Carrying a lower bound's operators from one geometry to the next: one N=O bond and two lone pairs of nitrosomethane with its N–O bond stretched to 1.65 Å

Nitrosomethane (CH₃NO, SMILES CN=O), with its N–O bond stretched from 1.21 to 1.65 Å. Its heavy atoms lie in the xy plane. We keep 8 electrons in 6 localized RHF/6-31G* orbitals, and freeze the other 16. Filled in the mean field: 1 = s(O), 2 = σ(N–O), 3 = p(O), 4 = πz(N–O). Empty: 5 = πz*(N–O), 6 = σ*(N–O).

Let a_p and b_p remove an up and a down electron from orbital p, and E_pq = a_p†a_q + b_p†b_q. Then H = Σ h_pq E_pq + ½ Σ (pq|rs) (E_pq E_rs − δ_qr E_ps) is defined by these rounded integrals, with h_pq = h_qp and (pq|rs) = (qp|rs) = (rs|pq). Any others are set to zero. That can drop small repulsion integrals, apart from their mean field, which we add to h. With that and the rounding, this H is only a model of the active space. Energies are in millihartree.
h11 = −5416, h22 = −4188, h33 = −4799, h44 = −4506, h55 = −3068, h66 = −4302, h12 = −310, h13 = −3, h16 = 138, h23 = −8, h26 = 803, h36 = −6, h45 = 647
(11|11) = 809, (11|22) = 472, (11|33) = 758, (11|44) = 678, (11|55) = 353, (11|66) = 645, (22|22) = 686, (22|33) = 477, (22|44) = 484, (22|55) = 548, (22|66) = 605, (33|33) = 784, (33|44) = 638, (33|55) = 352, (33|66) = 620, (44|44) = 644, (44|55) = 395, (44|66) = 585, (55|55) = 635, (55|66) = 478, (66|66) = 680
(12|12) = 38, (13|13) = 152, (14|14) = 126, (15|15) = 24, (16|16) = 103, (23|23) = 17, (24|24) = 26, (25|25) = 34, (26|26) = 187, (34|34) = 33, (35|35) = 6, (36|36) = 31, (45|45) = 100, (46|46) = 28, (56|56) = 23
(11|12) = −4, (11|16) = 35, (11|26) = −189, (11|36) = 2, (11|45) = −166, (22|12) = 39, (22|13) = 2, (22|16) = −77, (22|23) = 3, (22|26) = 68, (22|45) = 24, (33|12) = 23, (33|13) = −2, (33|16) = −13, (33|26) = −171, (33|36) = 2, (33|45) = −144, (44|12) = 24, (44|16) = −21, (44|26) = −123, (44|45) = −127, (55|12) = 7, (55|16) = −47, (55|26) = 120, (55|45) = 89, (66|12) = 29, (66|16) = −45, (66|26) = −72, (66|45) = −65
(12|16) = −59, (12|26) = −17, (12|45) = −3, (13|23) = 17, (13|36) = −18, (14|15) = −54, (14|24) = 19, (14|25) = 3, (14|46) = −16, (14|56) = 8, (15|24) = −8, (15|25) = −5, (15|46) = 5, (15|56) = −5, (16|26) = −10, (16|45) = −15, (23|36) = −21, (24|25) = 15, (24|46) = −15, (24|56) = 20, (25|46) = 13, (25|56) = 22, (26|45) = 111, (34|35) = −13, (46|56) = −5

E₀ is the lowest energy of this finite-basis H for 8 electrons with total spin 0. ⟨H⟩ is linear in the moments γ_pq = ⟨E_pq⟩ and Γ(pq|rs) = ⟨E_pq E_rs⟩ − δ_qr γ_ps, the spin-free one- and two-electron reduced density matrices (RDMs). As H is real, we can take the state to be real, with γ_pq = γ_qp and Γ(pq|rs) = Γ(rs|pq) = Γ(qp|sr). Minimizing ⟨H⟩ over all values of the moments that meet a chosen set of necessary conditions is a semidefinite program, and gives a lower bound (the variational 2-RDM method, or bootstrap).

Our operators are the excitations E_pq, the triplet excitations M_pq = √6 b_p†a_q, the singlet pairs S_pq = b_q a_p + b_p a_q, the triplet pairs T_pq = √6 a_q a_p, the hole pairs S† and T†, and c_p = √2 a_p and c†. The square roots only clear fractions. Averaging a state over all directions of its spin leaves γ and Γ unchanged, so we always do so, for trial states too. Then γ and Γ determine the averages of our operators' products. Normal ordering gives
⟨E_pq†E_rs⟩ = δ_pr γ_qs + Γ(qp|rs)
⟨M_pq†M_rs⟩ = 3δ_pr γ_qs − Γ(qp|rs) − 2Γ(qs|rp)
⟨S_pq†S_rs⟩ = Γ(pr|qs) + Γ(ps|qr)
⟨T_pq†T_rs⟩ = Γ(pr|qs) − Γ(ps|qr)
For holes, add 2δ_pq w_rs + 2δ_rs w_pq − δ_ps w_rq − δ_rq w_ps to each Γ(pq|rs), where w = δ − γ.

The N-representability conditions that we impose are:
- Sum rules, two for the number of electrons and one for the total spin: Σ γ_pp = 8, Σ_r Γ(pq|rr) = 7γ_pq and Σ_r Γ(pr|rq) = −2γ_pq.
- Box bounds: 0 ≤ γ_pp ≤ 2, 0 ≤ Γ(pp|qq) ≤ 4, and any other γ is within ±1 and Γ within ±2.
- ⟨A†A⟩ ≥ 0 for each single operator A above.
- The square O†O has ⟨O†O⟩ ≥ 0 for every real combination O of the operators in a chosen basis, so that their moment matrix ⟨A†B⟩ is positive semidefinite. It has a block for each type of operator, and the constant 1 counts as type E. Complete blocks give the P (S, T), Q (S†, T†) and G (E, M) conditions.

This H is small enough to diagonalize, so we do that first. To make a trial state, we take the main kets of the exact lowest state, and optimize and round their amplitudes. This trial state, which we don't normalize, gives an upper bound. In its kets, pq creates the singlet pair a_p†b_q† + a_q†b_p†, and pp creates a_p†b_p†.
ψ = 100|11 22 33 44⟩ + 35|11 22 33 45⟩ − 23|11 22 33 55⟩ − 21|11 26 33 45⟩ − 14|11 26 33 44⟩ − 13|11 33 44 66⟩ − 8|11 25 33 46⟩ + 6|11 26 33 55⟩ + 6|11 33 55 66⟩ − 4|11 33 45 66⟩ + 4|16 22 33 45⟩ − 4|22 33 44 66⟩ − 3|11 22 33 66⟩ + 3|16 22 33 44⟩ − 2|11 33 44 55⟩ − 2|12 33 44 66⟩ − 2|16 22 33 55⟩ − |22 33 44 55⟩
Its energy is U ≈ −21781.539, and its correlation energy, counted from its first ket, is 131. The orbitals hold 1.99, 1.85, 2.00, 1.66, 0.34 and 0.16 electrons. By the gap we mean U minus the lower bound, and by a gain or loss a rise or fall of the lower bound. We also solve with complete blocks beforehand, and use that bound and E₀ to judge our progress and decide when to stop.

We start from 61 operators, and add 4 by a quick search that, after each solve, takes the candidate with the highest estimated gain per operator. That gives this basis:
Complete blocks: c, c†
Block E: 1, E11, E13, E16, E22, E26, E31, E33, E44, E45, E54, E55, E62, E66
Block M: M11, M13, M21, M22, M26, M31, M33, M44, M45, M54, M55, M62, M66
Block S: S11, S13, S22, S26, S33, S44, S45, S55, S66
Block S†: S11†, S12†, S13†, S16†, S22†, S26†, S33†, S44†, S45†, S55†, S66†
Block T: T13, T26, T45
Block T†: T13†, T26†, T45†
The bound is then −22053.4.

At each step we look for single operators or small groups that would rule out the current minimizer, and shortlist them, mainly by cheap estimates that use ψ. We try each candidate by solving again, and keep the one that raises the bound most per operator. Those that we show or work through are picked afterwards: the winner, and a sample that favours large gains and violations. Choices are made before rounding, and ties or very near ties are broken arbitrarily. Gains, losses and computed bounds follow from the rounded gaps, so a very small gain or loss shows as zero. Moments, matrix entries, weights and other diagnostics are each rounded from unrounded values, so they can disagree in the last digits, or show as zero when small. Numbers are computed in floating point unless they are called proved. Proved bounds are rounded outwards, and the windows between them come from the printed numbers, as do percentages. By the minimizer we mean the optimal moments, taken near their analytic centre if they aren't unique.

The dual solution is a certificate: it writes ⟨H⟩ as the bound plus nonnegative terms, such as weighted squares. A term's slack is its value in ψ, so the slacks add up to the gap and show where the bound, or ψ, falls short. In a tight certificate, an operator's square can therefore have a large weight only if the operator nearly annihilates ψ. A certificate's split into squares isn't unique, so squares that we quote in different places can come from different splits.

Step 1. The gap is 271.9. We try 31 candidates, and show 10.
Terms with most slack, taking at most one from each block: 22(2 + Γ(14|25)) has 44; 22(2 + Γ(15|56)) has 43; 16(2 + Γ(14|56)) has 32.
(a) The minimizer has Γ(13|36) = 2 (−0.08 in ψ; coefficient −36 in ⟨H⟩, counting every term with this moment), γ11 = 1.97, γ16 = 0.00, γ66 = 0.27, Γ(13|31) = −1.90 and Γ(36|63) = −0.27. For O = E31 − E36,
⟨O†O⟩ = [γ11 + Γ(13|31)] + [γ66 + Γ(36|63)] − 2[γ16 + Γ(13|36)] = 0.07 + 0.00 − 4.00 = −3.93, against 0 in ψ.
Adding E36 would constrain Γ(13|36) and Γ(33|36), whose box-bound terms have slack 8 + 8 = 16. It gains 18.5.
(b) The minimizer has Γ(12|54) = 2 (0.01 in ψ; coefficient −6 in ⟨H⟩), Γ(12|55) = 2 (0.02 in ψ; coefficient 14 in ⟨H⟩), γ22 = 1.75, γ55 = 0.47, Γ(12|21) = −1.72, Γ(45|54) = 0.17, Γ(45|55) = −0.18 and Γ(55|55) = 0.14. For O = E12 − 0.7 E45 − 0.7 E55,
⟨O†O⟩ = [γ22 + Γ(12|21)] + 0.49[γ55 + Γ(45|54)] + 0.49[γ55 + Γ(55|55)] − 1.4Γ(12|54) − 1.4Γ(12|55) + 0.98Γ(45|55) = 0.03 + 0.31 + 0.30 − 2.80 − 2.80 − 0.18 = −5.14, against 0.32 in ψ.
Adding E12 would constrain Γ(12|55), Γ(12|54) and Γ(12|45), whose box-bound terms have slack 20 + 18 + 4 = 42. It gains 46.1.
(c) The minimizer has γ33 = 1.93, Γ(11|66) = 0.49, Γ(16|33) = 0.00, Γ(16|61) = −0.23 and Γ(33|33) = 1.87. For O = M16 + M33,
⟨O†O⟩ = [3γ66 − 2Γ(11|66) − Γ(16|61)] + [3γ33 − 3Γ(33|33)] − 2[2Γ(13|36) + Γ(16|33)] = 0.06 + 0.18 − 8.00 = −7.76, against 0.01 in ψ.
Adding M16 would constrain Γ(15|56), Γ(14|56), Γ(15|46) and Γ(13|36), whose box-bound terms have slack 43 + 32 + 20 + 8 = 103. It gains 110.9.
Gains from other candidates: E23 → 11.6; E63 → 16.5; M14 and M25 → 18.0; M32 → 12.1; M36 → 16.9; T12 → 24.6; T12† → 44.9.
We keep M16, which moves an electron from σ*(N–O) to s(O) and flips its spin. Since M16 puts an electron into the nearly full s(O), it nearly annihilates ψ, and its square averages to only 0.0079 there. The new certificate has M16 in the square of M16 + 0.92 M26 − 0.88 M11 − 0.13 M45 + …, with weight 30, and its cross terms with M16 supply all of the coefficient 16 of Γ(14|56) in ⟨H⟩.

Step 2. The gap is 161.0. We try 30 candidates, and show 14.
Slack in each block or other part of the certificate, leaving out any that rounds to zero: box bounds 118, single operators 2, E 15, M 16, S 2, S† 6, T† 1, c† 1.
Terms with most slack: 22(2 + Γ(14|25)) has 44; 10(2 − Γ(12|55)) has 20; 9.0(2 − Γ(12|54)) has 18.
(a) The minimizer has Γ(14|25) = −2 (0.00 in ψ; coefficient 6 in ⟨H⟩), Γ(15|24) = 1.92 (0.00 in ψ; coefficient −16 in ⟨H⟩), Γ(11|22) = 3.52, Γ(12|21) = −1.74, Γ(44|55) = 0.39 and Γ(45|54) = 0.18. For O = T45 + 0.5 T12,
⟨O†O⟩ = [Γ(44|55) − Γ(45|54)] + 0.25[Γ(11|22) − Γ(12|21)] + [Γ(14|25) − Γ(15|24)] = 0.21 + 1.32 − 3.92 = −2.39, against 1.4 in ψ.
Adding T12 would constrain Γ(14|25), whose box-bound term has slack 44. It gains 25.6.
(b) The minimizer has Γ(12|54) = 2 (0.01 in ψ; coefficient −6 in ⟨H⟩), Γ(12|55) = 2 (0.02 in ψ; coefficient 14 in ⟨H⟩), γ22 = 1.77, γ55 = 0.45, Γ(45|55) = −0.17 and Γ(55|55) = 0.13. For O = E12 − 0.7 E45 − 0.7 E55,
⟨O†O⟩ = [γ22 + Γ(12|21)] + 0.49[γ55 + Γ(45|54)] + 0.49[γ55 + Γ(55|55)] − 1.4Γ(12|54) − 1.4Γ(12|55) + 0.98Γ(45|55) = 0.03 + 0.31 + 0.28 − 2.80 − 2.80 − 0.17 = −5.15, against 0.32 in ψ.
Adding E12 would constrain Γ(12|55), Γ(12|54) and Γ(12|45), whose box-bound terms have slack 20 + 18 + 4 = 42. It gains 43.2.
(c) The minimizer has Γ(12|54) = 2 (0.01 in ψ; coefficient −6 in ⟨H⟩) and Γ(12|55) = 2 (0.02 in ψ; coefficient 14 in ⟨H⟩). For A = M25, B = M14 and C = M15,
⟨A†A⟩ = 3γ55 − 2Γ(22|55) − Γ(25|52) = 0.27
⟨A†B⟩ = −2Γ(12|54) − Γ(14|52) = −3.09, ⟨B†B⟩ = 3γ44 − 2Γ(11|44) − Γ(14|41) = 0.08
⟨A†C⟩ = −2Γ(12|55) − Γ(15|52) = −3.14, ⟨B†C⟩ = 3γ45 − 2Γ(11|45) − Γ(14|51) = −0.05, ⟨C†C⟩ = 3γ55 − 2Γ(11|55) − Γ(15|51) = 0.05
So O = A + 0.7B + 0.7C has ⟨O†O⟩ = −8.4, against 0.15 in ψ.
Adding M14, M15 and M25 would constrain Γ(12|55) and Γ(12|54), whose box-bound terms have slack 20 + 18 = 38. They gain 38.5, though none of them helps alone.
Gains from other candidates: E15, E24 and E46 → 15.7; E21 → 42.6; E63 → 7.9; M14 and M25 → 17.4; M15 and M25 → 20.1; M32 → 11.8; M36 → 9.1; S23† → 12.4; S36† → 9.5; T16 → 11.5; T12† → 43.2.
We keep E12, which moves an electron from σ(N–O) to s(O). Since E12 puts an electron into the nearly full s(O), it nearly annihilates ψ, and its square averages to only 0.0092 there. The new certificate has E12 in the square of E16 − 0.97 E12 − 0.07 E11 + 1.04 + …, with weight 63, and its cross terms with E12 supply −118 of the coefficient −620 of γ12 in ⟨H⟩.

In tables, O combines the new operators, and perhaps some already in the basis, so that its square has a negative average at the minimizer.

Steps 3 to 9, showing only what we keep:
step | gap | add | O | ⟨O†O⟩ | in ψ | gain
3 | 117.8 | T12† | T12† + T45† | −7.8 | 0.03 | 43.1
4 | 74.7 | S23† | S22† + S23† | −8.1 | 0.06 | 12.6
5 | 62.1 | T16† | T16† + T45† | −7.9 | 0.03 | 11.9
6 | 50.2 | S36† | S33† + S36† | −9.1 | 0 | 10.0
7 | 40.2 | E61 | E45 + 0.9 E55 − 0.4 E11 + 0.2 E54 + 0.2 E62 − 0.1 E61 | −0.017 | 0.049 | 4.7
8 | 35.5 | M12 | M12 + 0.5 M45 | −0.19 | 0.085 | 2.8
9 | 32.7 | E42, E52, E56 | E56 + 0.8 E42 + 0.5 E52 | −0.40 | 0.046 | 12.6

With 11 operators added, the gap is 20.12. We stop here, and accept this gap against the 10.47 that complete blocks would leave. We try removing each operator in turn, and drop 23 that add little. We keep these, with a gap of 20.67:
Block E: 1, E11, E12, E13, E16, E22, E26, E42, E44, E45, E52, E54, E55, E56, E61, E62, E66
Block M: M11, M12, M13, M16, M21, M22, M26, M31, M44, M45, M54, M55, M62, M66
Block S: S22, S26, S44, S45, S55, S66
Block S†: all but S13†, S14†, S15†, S24†, S25†, S34†, S35†, S46† and S56†
Block T†: T12†, T16†, T26†, T45†

The sum-of-squares certificate for the conditions that we chose, rounded to rational numbers and verified in exact arithmetic, proves E₀ ≥ −21802.21. These are some of its main squares:
weight | operator | slack
280 | E26 + 0.8 E55 + 0.65 E22 − 1.65 + … | 5.6
81 | E22 + 0.78 E66 − 0.59 E16 − 2.68 + … | 1.1
59 | E56 + 0.74 E42 + 0.39 E52 | 1.6
37 | E55 + 0.73 E45 − 0.48 E12 − 0.43 + … | 1.2
The sum E22 + E66 counts the electrons in σ(N–O) and σ*(N–O) together, and that number fluctuates much less than its parts: its variance is 0.014 in ψ, against 0.16 for E22 alone.
To see why E56 and E52 go together, note that E56|11 26 33 44⟩ = E52|11 22 33 44⟩. These kets have amplitudes −14 and 100 in ψ, so they cancel in E56 + 0.14 E52. Its square averages to 0.12 in ψ, against 0.17 for E56 alone.

With the trial state, we have proved −21802.21 ≤ E₀ ≤ −21781.53, a window of 20.68, or 16% of ψ's correlation energy. Our earlier diagonalization gave E₀ ≈ −21782.90, so the lower bound is off by 19.31 and the upper by 1.37.

The next geometry: two empty orbitals and four lone pairs of nitrosomethane with its N–O bond stretched to 2.35 Å. The orbitals are now 1 = s(O), 2 = p(N), 3 = p(O), 4 = pz(O), 5 = pz(N), 6 = p′(O). We number each geometry's orbitals to match the last as well as we can, by their names, integrals and mean-field density, and carry each operator over by those numbers. H now has these integrals:
h11 = −5225, h22 = −2529, h33 = −4563, h44 = −4557, h55 = −2362, h66 = −4509, h12 = −51, h13 = −5, h16 = 76, h23 = −2, h26 = 399, h45 = 86
(11|11) = 795, (11|22) = 244, (11|33) = 767, (11|44) = 766, (11|55) = 217, (11|66) = 749, (22|22) = 640, (22|33) = 240, (22|44) = 240, (22|55) = 607, (22|66) = 281, (33|33) = 796, (33|44) = 716, (33|55) = 214, (33|66) = 702, (44|44) = 794, (44|55) = 216, (44|66) = 701, (55|55) = 715, (55|66) = 253, (66|66) = 765
(12|12) = 5, (13|13) = 157, (14|14) = 157, (16|16) = 149, (24|24) = 2, (25|25) = 33, (26|26) = 37, (34|34) = 40, (36|36) = 39, (45|45) = 2, (46|46) = 38, (56|56) = 3
(11|16) = 3, (11|23) = −2, (11|26) = −92, (11|45) = −24, (22|13) = 3, (22|16) = −37, (22|26) = 83, (22|45) = 11, (33|12) = 2, (33|16) = −4, (33|23) = −2, (33|26) = −84, (33|45) = −22, (44|12) = 2, (44|16) = −4, (44|26) = −84, (44|45) = −25, (55|12) = −2, (55|16) = −32, (55|26) = 83, (55|45) = 15, (66|12) = 4, (66|16) = −9, (66|26) = −86, (66|45) = −20
(12|16) = −26, (12|26) = −2, (13|36) = −3, (14|15) = −7, (14|25) = 2, (14|46) = −3, (16|26) = −2, (16|45) = −2, (23|36) = −7, (24|46) = −7, (25|56) = 7, (26|45) = 6, (34|35) = −2, (46|56) = −2

As before, we first diagonalize H, solve with complete blocks, and make a trial state:
ψ = 100|11 26 33 45⟩ − 46|11 22 33 45⟩ + 45|11 25 33 46⟩ − 12|11 22 33 44⟩ + 11|11 26 33 44⟩ + 8|11 33 45 66⟩ − 3|16 22 33 45⟩ + 2|11 33 44 66⟩ − |11 22 36 45⟩ + |22 33 45 66⟩
Its energy is U ≈ −19715.848. The orbitals hold 2.00, 1.12, 2.00, 1.01, 0.99 and 0.88 electrons.

With the same 53 operators, the bound is −19739.00 and the gap is 23.15. This is what removing some of them would lose, for the last H and for this one:
operator | loss before | loss now
1 | 200.5 | 226.5
E52 | 12.3 | 6.78
E61 | 4.42 | 0.21
M26 | 19.7 | 0.51
M54 | 24.6 | 0.07
S22 | 2.85 | 3.30
S44 | 1.52 | 0.00
S12† | 183.8 | 8.1
S23† | 12.3 | 5.12
T26† | 27.9 | 0.02

If a square averages to −v at the minimizer, forcing it up to zero should raise the bound by about kv²/2, where k is its stiffness. A new operator often gains more than that, since it allows other squares too. One extra solve gives the stiffness of every square: 1/k = gᵀ(∇²Φ)⁻¹g, where g is the gradient of that average with respect to the independent moments, and Φ = −μ Σ log det is the interior-point solver's barrier, summed over the blocks and scalar inequalities, at the central path's point with μ = gap/200. These estimates can be a poor guide, so we leave them out at steps where box bounds account for much of the gap.

Step 1. The gap is 23.15. We try 29 candidates, and show 10.
Slack by part: single operators 0.6, E 9.3, M 10.6, S 0.2, S† 1.2, T† 1.3.
Terms with most slack: the square of M11 + 0.83 M31 + 0.8 M21 − 0.47 M26 + … with weight 4.0 has 7; the square of E22 + 0.91 E55 + 0.3 E26 − 2.19 + … with weight 374 has 6.
(a) The minimizer has Γ(22|36) = −0.29 (0.01 in ψ; coefficient 0 in ⟨H⟩), Γ(36|55) = 0.21 (0.01 in ψ; coefficient 0 in ⟨H⟩), γ22 = 1.10, γ55 = 0.96, γ66 = 0.93, Γ(22|22) = 0.23, Γ(22|55) = 1.06, Γ(36|63) = −0.90 and Γ(55|55) = 0.00. For O = E36 − 0.7 E55 + 0.6 E22,
⟨O†O⟩ = [γ66 + Γ(36|63)] + 0.49[γ55 + Γ(55|55)] + 0.36[γ22 + Γ(22|22)] − 1.4Γ(36|55) + 1.2Γ(22|36) − 0.84Γ(22|55) = 0.03 + 0.47 + 0.48 − 0.29 − 0.35 − 0.89 = −0.55, against 0.055 in ψ.
Adding E36 would give the enlarged matrix the lowest eigenvalue −0.52, whose eigenvector's square has stiffness 0.12, which suggests a gain of 0.02. It gains 0.06.
(b) The minimizer has Γ(26|54) = 0.73 (−0.04 in ψ; coefficient 12 in ⟨H⟩) and γ44 = 1.72 (1.01 in ψ). For A = S46† and B = S25†,
⟨A†A⟩ = 2 − γ44 − γ66 + Γ(44|66) + Γ(46|64) = 0
⟨A†B⟩ = Γ(24|56) + Γ(26|54) = 0.39, ⟨B†B⟩ = 2 − γ22 − γ55 + Γ(22|55) + Γ(25|52) = 0.05
So O = A − 0.9B has ⟨O†O⟩ = −0.66, against 0.19 in ψ.
Adding S25† and S46† would give eigenvalue −0.36 and stiffness 17, so we expect 1.1. They gain 0.81, though neither helps alone.
(c) The minimizer has Γ(22|23) = 0.73 (0.01 in ψ; coefficient 0 in ⟨H⟩). For A = M32, B = M22 and C = M62,
⟨A†A⟩ = 3γ22 − 2Γ(22|33) − Γ(23|32) = 0.81
⟨A†B⟩ = −3Γ(22|23) = −2.19, ⟨B†B⟩ = 3γ22 − 3Γ(22|22) = 2.59
⟨A†C⟩ = −2Γ(22|36) − Γ(23|62) = 0.92, ⟨B†C⟩ = −3Γ(22|26) = 1.29, ⟨C†C⟩ = 3γ22 − 2Γ(22|66) − Γ(26|62) = 0.72
So O = A + 0.8B − 0.8C has ⟨O†O⟩ = −3.7, against 0.76 in ψ.
Adding M32 would give eigenvalue −2.3 and stiffness 0.19, so we expect 0.50. It gains 3.19.
Gains from other candidates: E23 → 2.74; E24 and E25 → 1.06; E32 → 1.58; M36 → 0.14; M42 and M56 → 0.25; S23 → 2.60; S23 and S33 → 3.33.
We keep M32, which moves an electron from p(N) to p(O) and flips its spin.

Step 2. The gap is 19.96. We try 29 candidates, and show 7.
(a) The minimizer has Γ(26|63) = −1.51 (−0.02 in ψ; coefficient 0 in ⟨H⟩), γ66 = 0.92, Γ(26|62) = 0.79 and Γ(36|63) = −0.91. For O = E36 + 0.6 E26,
⟨O†O⟩ = [γ66 + Γ(36|63)] + 0.36[γ66 + Γ(26|62)] + 1.2Γ(26|63) = 0.01 + 0.62 − 1.81 = −1.18, against 0.48 in ψ.
Adding E36 would give eigenvalue −1.2 and stiffness 0.28, so we expect 0.20. It gains 2.91.
(b) The minimizer has Γ(26|63) = −1.51 (−0.02 in ψ; coefficient 0 in ⟨H⟩) and Γ(22|36) = 0.64 (0.01 in ψ; coefficient 0 in ⟨H⟩). For A = E63, B = E22, C = E44 and D = E62,
⟨A†A⟩ = γ33 + Γ(36|63) = 0.57
⟨A†B⟩ = Γ(22|36) = 0.64, ⟨B†B⟩ = γ22 + Γ(22|22) = 1.34
⟨A†C⟩ = Γ(36|44) = 0.00, ⟨B†C⟩ = Γ(22|44) = 1.76, ⟨C†C⟩ = γ44 + Γ(44|44) = 2.71
⟨A†D⟩ = γ23 + Γ(26|63) = −1.00, ⟨B†D⟩ = Γ(22|26) = −0.44, ⟨C†D⟩ = Γ(26|44) = −0.65, ⟨D†D⟩ = γ22 + Γ(26|62) = 1.89
So O = A − 0.8B + 0.6C + 0.4D has ⟨O†O⟩ = −0.84, against 1.6 in ψ.
Adding E63 would give eigenvalue −0.57 and stiffness 0.34, so we expect 0.06. It gains 0.57.
Gains from other candidates: E23 → 2.68; E32 → 2.00; M23 → 1.99; M36 → 2.57; T26 and T36 → 2.38.
We keep E36, which moves an electron from p′(O) to p(O). The new certificate has E36 in the square of E36 + 0.73 E13 + 0.48 E16 − 0.86 + …, with weight 5.8.

Step 3. The gap is 17.05. We try 30 candidates, and show 9.
Slack by part: single operators 0.6, E 9.8, M 4.8, S 0.2, S† 1.6, T† 0.1.
(a) The minimizer has γ44 = 1.31 (1.01 in ψ) and Γ(24|46) = 0.54 (0.38 in ψ; coefficient −14 in ⟨H⟩). For A = S46† and B = S24†,
⟨A†A⟩ = 2 − γ44 − γ66 + Γ(44|66) + Γ(46|64) = 0
⟨A†B⟩ = −γ26 + Γ(24|46) + Γ(26|44) = 0.50, ⟨B†B⟩ = 2 − γ22 − γ44 + Γ(22|44) + Γ(24|42) = 0.74
So O = A − 0.5B has ⟨O†O⟩ = −0.32, against 0.052 in ψ.
Adding S24† and S46† would give eigenvalue −0.25 and stiffness 88, so we expect 2.8. They gain 4.11, though neither helps alone.
(b) The minimizer has Γ(26|54) = 1.07 (−0.04 in ψ; coefficient 12 in ⟨H⟩). For A = M42, B = M56 and C = M46,
⟨A†A⟩ = 3γ22 − 2Γ(22|44) − Γ(24|42) = 0.68
⟨A†B⟩ = −Γ(24|56) − 2Γ(26|54) = −1.64, ⟨B†B⟩ = 3γ66 − 2Γ(55|66) − Γ(56|65) = 1.03
⟨A†C⟩ = 3γ26 − Γ(24|46) − 2Γ(26|44) = −0.85, ⟨B†C⟩ = −2Γ(45|66) − Γ(46|65) = −0.53, ⟨C†C⟩ = 3γ66 − 2Γ(44|66) − Γ(46|64) = 1.39
So O = A + 0.9B + 0.5C has ⟨O†O⟩ = −2.4, against 1.0 in ψ.
Adding M42, M46 and M56 would give eigenvalue −1.2 and stiffness 1.6, so we expect 1.2. They gain 0.40, though none of them helps alone.
(c) The minimizer has Γ(23|55) = 0.36 (0.01 in ψ; coefficient 0 in ⟨H⟩) and Γ(36|55) = 0.14 (0.01 in ψ; coefficient 0 in ⟨H⟩). For A = E36, B = E32 and C = E55,
⟨A†A⟩ = γ66 + Γ(36|63) = 0.10
⟨A†B⟩ = γ26 + Γ(23|36) = −0.129, ⟨B†B⟩ = γ22 + Γ(23|32) = 0.31
⟨A†C⟩ = Γ(36|55) = 0.14, ⟨B†C⟩ = Γ(23|55) = 0.36, ⟨C†C⟩ = γ55 + Γ(55|55) = 0.94
So O = A + 0.7B − 0.4C has ⟨O†O⟩ = −0.092, against 0.15 in ψ.
Adding E32 would give eigenvalue −0.15 and stiffness 0.24, so we expect less than 0.01. It gains 0.51.
Gains from other candidates: E46 → 0.54; E64 → 0.17; S23 → 0.98; S25 and S56 → 3.29; S13† → 0.08; S25† and S46† → 0.84.
We keep S24† and S46†.

With 4 operators added, the gap is 12.94. We stop here, and accept this gap against the 5.83 that complete blocks would leave. We try removing each operator in turn, and drop 11 that add little. We keep these, with a gap of 13.62:
Block E: 1, E11, E12, E13, E16, E22, E26, E36, E42, E45, E52, E54, E55, E56, E62, E66
Block M: M11, M12, M16, M21, M22, M26, M32, M45, M55, M66
Block S: S22, S26, S45, S55
Block S†: all but S13†, S14†, S15†, S25†, S34†, S35† and S56†
Block T†: T12†, T45†

The sum-of-squares certificate for the conditions that we chose, rounded to rational numbers and verified in exact arithmetic, proves E₀ ≥ −19729.47. These are some of its main squares:
weight | operator | slack
458 | E55 + 0.91 E22 + 0.26 E26 − 2.04 + … | 2.8
129 | S11† + 0.31 S33† + 0.3 S44† + 0.29 S66† + … | 0.4
33 | S46† − 0.34 S24† | 0.3
32 | E22 + 0.88 E11 + 0.32 E26 − 2.83 + … | 2.3
Note that E55|11 26 33 45⟩ = |11 26 33 45⟩. So this ket of ψ is annihilated by E55 − 1. Its square averages to 0.011 in ψ, against 1.0 for E55 alone.

With the trial state, we have proved −19729.47 ≤ E₀ ≤ −19715.84, a window of 13.63. Our earlier diagonalization gave E₀ ≈ −19716.51, so the lower bound is off by 12.96 and the upper by 0.67.

Here is a summary, with the gap that each H has if we give it the final basis, or complete blocks:
N–O in Å | gap at first | added | dropped | kept | gap then | with the final basis | with complete blocks
1.65 | 271.9 | 11 | 23 | 53 | 20.67 | 373 | 10.47
2.35 | 23.15 | 4 | 11 | 46 | 13.62 | 13.62 | 5.83